Anticommutators of three-fermion operators for the Hubbard model on two tetrahedra that share an edge

The number of electrons is free. H is the hopping below for each spin, plus U(n↑ − ½)(n↓ − ½) on each site. Enclose the lowest eigenvalue E₀ for
  (a) the hopping (−c₁†c₂ − c₁†c₃ − c₁†c₄ − c₂†c₃ − c₂†c₄ − 4c₃†c₄ − c₃†c₅ − c₃†c₆ − c₄†c₅ − c₄†c₆ − c₅†c₆ + h.c.), with U = 24
  (b) the hopping (−c₁†c₂ − c₁†c₃ − c₁†c₄ − c₂†c₃ − c₂†c₄ − 3c₃†c₄ − c₃†c₅ − c₃†c₆ − c₄†c₅ − c₄†c₆ − c₅†c₆ + h.c.), with U = 24
  (c) the hopping (−3c₁†c₂ − c₁†c₃ − c₁†c₄ − c₂†c₃ − c₂†c₄ − c₃†c₄ − c₃†c₅ − c₃†c₆ − c₄†c₅ − c₄†c₆ − 3c₅†c₆ + h.c.), with U = 24

Bounds are rounded outwards (lower ones down, upper ones up). Percentages come from the rounded numbers as printed.

(a) For the annihilator χ of one site and spin, let ζ = 2n − 1 for the opposite spin there. Let η be (U/8)ζχ plus each neighbour's annihilator times a share of that bond's hopping. Then η†η + ηη† is the number r², the sum of the squared coefficients. With A = rχ + η and B = rχ − η, A†A + BB† = 2r(r + K), where K is the site's shares of the bonds plus half its interaction. So K ≥ −r. Take
  at c₁, η = 3ζc₁ − (1/2)c₂ − (1/2)c₃ − (1/2)c₄, r² = 9 + 1/4 + 1/4 + 1/4 = 39/4
  at c₂, η = 3ζc₂ − (1/2)c₁ − (1/2)c₃ − (1/2)c₄, r² = 9 + 1/4 + 1/4 + 1/4 = 39/4
  at c₃, η = 3ζc₃ − (1/2)c₁ − (1/2)c₂ − 2c₄ − (1/2)c₅ − (1/2)c₆, r² = 9 + 1/4 + 1/4 + 4 + 1/4 + 1/4 = 14
  at c₄, η = 3ζc₄ − (1/2)c₁ − (1/2)c₂ − 2c₃ − (1/2)c₅ − (1/2)c₆, r² = 9 + 1/4 + 1/4 + 4 + 1/4 + 1/4 = 14
  at c₅, η = 3ζc₅ − (1/2)c₃ − (1/2)c₄ − (1/2)c₆, r² = 9 + 1/4 + 1/4 + 1/4 = 39/4
  at c₆, η = 3ζc₆ − (1/2)c₃ − (1/2)c₄ − (1/2)c₅, r² = 9 + 1/4 + 1/4 + 1/4 = 39/4
Each bond's two shares add up to its hopping, so H is the sum of the K over sites and spins, and E₀ ≥ −2(√39/2 + √39/2 + √14 + √14 + √39/2 + √39/2) = −4√14 − 4√39 ≥ −39.9467.

For an upper bound, use a product of dimers, between which hopping has mean 0. A dimer with hopping t and repulsions U and U′ has the ground-state energy −√(4t² + (U + U′)²/16), and a lone electron has −U/4. Take the dimers 1–2, 3–4 and 5–6. Then E₀ ≤ −√(4 + 144) − √(64 + 144) − √(4 + 144) = −4√13 − 4√37 ≤ −38.7532.

Hence −39.9467 ≤ E₀ ≤ −38.7532, a gap of 43% of the trial energy's depth below the level of separate atoms (at −36). Numerically (uncertified) E₀ ≈ −39.0450, so the lower bound has 76% of the slack.

(b) Take
  at c₁, η = 3ζc₁ − (1/2)c₂ − (1/2)c₃ − (1/2)c₄, r² = 9 + 1/4 + 1/4 + 1/4 = 39/4
  at c₂, η = 3ζc₂ − (1/2)c₁ − (1/2)c₃ − (1/2)c₄, r² = 9 + 1/4 + 1/4 + 1/4 = 39/4
  at c₃, η = 3ζc₃ − (1/2)c₁ − (1/2)c₂ − (3/2)c₄ − (1/2)c₅ − (1/2)c₆, r² = 9 + 1/4 + 1/4 + 9/4 + 1/4 + 1/4 = 49/4
  at c₄, η = 3ζc₄ − (1/2)c₁ − (1/2)c₂ − (3/2)c₃ − (1/2)c₅ − (1/2)c₆, r² = 9 + 1/4 + 1/4 + 9/4 + 1/4 + 1/4 = 49/4
  at c₅, η = 3ζc₅ − (1/2)c₃ − (1/2)c₄ − (1/2)c₆, r² = 9 + 1/4 + 1/4 + 1/4 = 39/4
  at c₆, η = 3ζc₆ − (1/2)c₃ − (1/2)c₄ − (1/2)c₅, r² = 9 + 1/4 + 1/4 + 1/4 = 39/4
So E₀ ≥ −2(√39/2 + √39/2 + 7/2 + 7/2 + √39/2 + √39/2) = −14 − 4√39 ≥ −38.9800.

Take the dimers 1–2, 3–4 and 5–6. Then E₀ ≤ −√(4 + 144) − √(36 + 144) − √(4 + 144) = −6√5 − 4√37 ≤ −37.7474.

Hence −38.9800 ≤ E₀ ≤ −37.7474, a gap of 71% of the trial energy's depth below the level of separate atoms (at −36). Numerically E₀ ≈ −38.0471, so the lower bound has 76% of the slack.

(c) Take
  at c₁, η = 3ζc₁ − (3/2)c₂ − (1/2)c₃ − (1/2)c₄, r² = 9 + 9/4 + 1/4 + 1/4 = 47/4
  at c₂, η = 3ζc₂ − (3/2)c₁ − (1/2)c₃ − (1/2)c₄, r² = 9 + 9/4 + 1/4 + 1/4 = 47/4
  at c₃, η = 3ζc₃ − (1/2)c₁ − (1/2)c₂ − (1/2)c₄ − (1/2)c₅ − (1/2)c₆, r² = 9 + 1/4 + 1/4 + 1/4 + 1/4 + 1/4 = 41/4
  at c₄, η = 3ζc₄ − (1/2)c₁ − (1/2)c₂ − (1/2)c₃ − (1/2)c₅ − (1/2)c₆, r² = 9 + 1/4 + 1/4 + 1/4 + 1/4 + 1/4 = 41/4
  at c₅, η = 3ζc₅ − (1/2)c₃ − (1/2)c₄ − (3/2)c₆, r² = 9 + 1/4 + 1/4 + 9/4 = 47/4
  at c₆, η = 3ζc₆ − (1/2)c₃ − (1/2)c₄ − (3/2)c₅, r² = 9 + 1/4 + 1/4 + 9/4 = 47/4
So E₀ ≥ −2(√47/2 + √47/2 + √41/2 + √41/2 + √47/2 + √47/2) = −2√41 − 4√47 ≥ −40.2289.

Take the dimers 1–2, 3–4 and 5–6. Then E₀ ≤ −√(36 + 144) − √(4 + 144) − √(36 + 144) = −12√5 − 2√37 ≤ −38.9983.

Hence −40.2289 ≤ E₀ ≤ −38.9983, a gap of 41% of the trial energy's depth below the level of separate atoms (at −36). Numerically E₀ ≈ −39.2986, so the lower bound has 76% of the slack.